Weighted clusters for the transverse-field Ising ferromagnet on the rhombus-decorated CdSO₄ net, J = (−1, −1), h = 2.5

Spins 1/2 with Pauli matrices X, Y, Z sit on the infinite CdSO₄ net with every bond replaced by two paths of two bonds. Its 3D cell has ten sites (A1, A2, B1 to B4, C1 to C4), and B1(−1,0,0) is B1 shifted by (−1,0,0) cells. Each cell's 16 bonds form two symmetry classes:
class 1, J₁ = −1: A1–B1, A1–B1(−1,0,0), A1–B4, A1–B4(1,0,0), A2–B2, A2–B2(0,−1,0), A2–B3, A2–B3(0,−1,0) (making one-dimensional strands)
class 2, J₂ = −1: A1–C1, A1–C2, A1–C3, A1–C4(0,0,1), A2–C1, A2–C2, A2–C3(0,0,−1), A2–C4 (making one-dimensional strands)
H = Σ J ZᵢZⱼ − h Σ Xᵢ counts each bond once, with h = 2.5. Bound the ground-state energy per site, e.

Bounds are rounded outwards (lower ones down, upper ones up). Gaps and percentages come from the printed numbers.

Let z₁, z₂ be the means of ⟨ZZ⟩ over each class and x(A), x(B), x(C) those of ⟨X⟩ over each letter's sites. Then e = −0.8 z₁ − 0.8 z₂ − 0.5 x(A) − x(B) − x(C). A site's X term anticommutes with its half of its bonds, of norm 4 at an A site, 1 at a B site and 1 at a C site. Their squares add, so e ≥ −(1/5)√(2.5² + 4²) − (2/5)√(2.5² + 1²) − (2/5)√(2.5² + 1²) ≥ −3.0975.

Any state bounds e from above. These repeat a unit along the given cell vectors, perhaps with commuting or disjoint gates on top, so that interval arithmetic can evaluate them on the infinite lattice.
optimized unit | repeated by | e ≤
ten unentangled spins | (1,0,0) (0,1,0) (0,0,1) | −2.6833
ten spins with 16 commuting gates exp(−iθSᶻSᶻ), one a bond, in local axes | (1,0,0) (0,1,0) (0,0,1) | −2.7043
one 16-site and one 4-site cluster | (1,0,0) (0,2,0) (0,1,−1) | −2.6970
one 16-site and one 4-site cluster joined by four 4-site gates | (1,0,0) (0,2,0) (0,0,1) | −2.7064

For Anderson's cluster bound, spread one cell's total couplings, −8 for z₁, −8 for z₂, −5 for x(A), −10 for x(B) and −10 for x(C), over the matching terms in a cluster, to make an operator W. Averaged over its symmetry copies, ⟨W⟩ = 10e in the ground state, so e ≥ λ/10 for its lowest eigenvalue λ. The weights can be tuned, and other terms added with weights that cancel over equivalent places, since neither changes that average. These are six of 50 clusters tried with tuned weights, each the best trade-off of bound and simplicity in its size range, except IV, picked as a weaker contrast:
I, a class-1 bond with three of its eight neighbours: A1, B1, A1(1,0,0), C1, C3
II, a class-1 bond with five of its eight neighbours: A1, B1, A1(1,0,0), C1, C3, C2, C4(0,0,1)
III, a class-1 bond with seven of its eight neighbours: A1, B1, A1(1,0,0), B1(−1,0,0), C1, C3, B4, C2, C4(0,0,1)
IV, A1 with its eight neighbours: A1, B1, B4, B1(−1,0,0), B4(1,0,0), C1, C2, C3, C4(0,0,1)
V, A1 with its eight neighbours and two further sites: A1, B1, B4, B1(−1,0,0), B4(1,0,0), A1(1,0,0), A1(−1,0,0), C1, C2, C3, C4(0,0,1)
VI, A1 with its eight neighbours and four further sites: A1, B1, B4, B1(−1,0,0), B4(1,0,0), A1(1,0,0), A1(−1,0,0), C1, C2, C3, C4(0,0,1), A2, A2(0,0,1)

The table has certified lower bounds on e, with the number of free weights in brackets. The gap is from a row's best bound to the best trial state's energy, relative to that energy's magnitude, 2.7064.
cluster | sites | bonds by class | equal weights | tuned weights | added pair terms | added three-site terms | gap | seconds
I | 5 | 2+2 | −2.8483 | −2.8095 (2) | −2.8091 (4) | −2.8091 (6) | 3.8% | 0.1
II | 7 | 2+4 | −2.8164 | −2.7752 (4) | −2.7750 (14) | −2.7750 (48) | 2.5% | 0.4
III | 9 | 4+4 | −2.8348 | −2.7555 (8) | −2.7534 (37) | not run | 1.7% | 0.6
IV | 9 | 4+4 | −2.7691 | none free | none free | none free | 2.3% | 0.1
V | 11 | 8+4 | −2.8215 | −2.7425 (2) | −2.7419 (4) | −2.7419 (11) | 1.3% | 1
VI | 13 | 8+8 | −2.7795 | −2.7261 (4) | −2.7261 (8) | not run | 0.73% | 4
On VI, tuned weights close 73% of the gap from −2.7795 and added pair terms none.

Number the sites of V from 1 to 11. Each row's terms share its weight evenly.
for | terms | equal weight | mean in a ground state of that W | tuned weight
z₁ | 1–2, 1–3, 1–4, 1–5 | −4 | 0.374 | −6
z₁ | 2–6, 3–7, 4–7, 5–6 | −4 | 0.311 | −2
z₂ | 1–8, 1–9, 1–10, 1–11 | −8 | 0.532 | −8
x(A) | 1 | −5/3 | 0.481 | −4.8
x(A) | 6, 7 | −10/3 | 0.902 | −0.2
x(B) | 2, 3, 4, 5 | −10 | 0.899 | −10
x(C) | 8, 9, 10, 11 | −10 | 0.841 | −10
Equal weights let x(A) be 0.481 on site 1 but 0.902 on the equivalent site 6. Tuning gives these two terms the weights −4.8 and −0.10, and both means become 0.664 in a mixture of the tuned W's lowest states. With these rounded weights, interval Cholesky factorization proves W ≥ −27.4242, so e ≥ −2.7425.

The best lower bound is the table's entry for VI with tuned weights, whose certificate isn't printed. So −2.7261 ≤ e ≤ −2.7064, which is 0.0231 to 0.0428 below the unentangled state's −2.6833. Quantum Monte Carlo on 1440 sites at temperature 1/10 gives an uncertified −2.7110 ± 0.0007, 77% of the way from the lower bound to the upper.
uncertified mean | optimum of cluster VI | best trial state | difference × coefficient in e
z₁ | 0.4099 | 0.4549 | −0.0360
z₂ | 0.4098 | 0.4549 | −0.0361
x(A) | 0.6516 | 0.5695 | 0.0411
x(B) | 0.8722 | 0.8469 | 0.0253
x(C) | 0.8722 | 0.8469 | 0.0253
The last column adds up to 0.0196, which differs from cluster VI's gap of 0.0197 owing to rounding.

Retuning cluster V, without added terms, at other values of h gives these bounds, beside some of its uncertified means:
h | e ≥ | x(A) | x(B) | x(C)
1 | −1.8034 | 0.14 | 0.45 | 0.45
1.5 | −2.0388 | 0.26 | 0.62 | 0.62
2 | −2.3524 | 0.45 | 0.77 | 0.77
3 | −3.1839 | 0.80 | 0.94 | 0.95
3.5 | −3.6496 | 0.86 | 0.96 | 0.97
4.5 | −4.6107 | 0.92 | 0.98 | 0.98
Used as a trial state at another h, the original ground state has energy e + (−0.2 x(A) − 0.4 x(B) − 0.4 x(C))(h − 2.5), which can't be below that row's bound. Since e ≤ −2.7064, h = 3.5 gives 0.2 x(A) + 0.4 x(B) + 0.4 x(C) ≤ (−3.6496 + 2.7064)/(−1) ≤ 0.944 and h = 2 gives 0.2 x(A) + 0.4 x(B) + 0.4 x(C) ≥ (−2.3524 + 2.7064)/0.5 ≥ 0.708.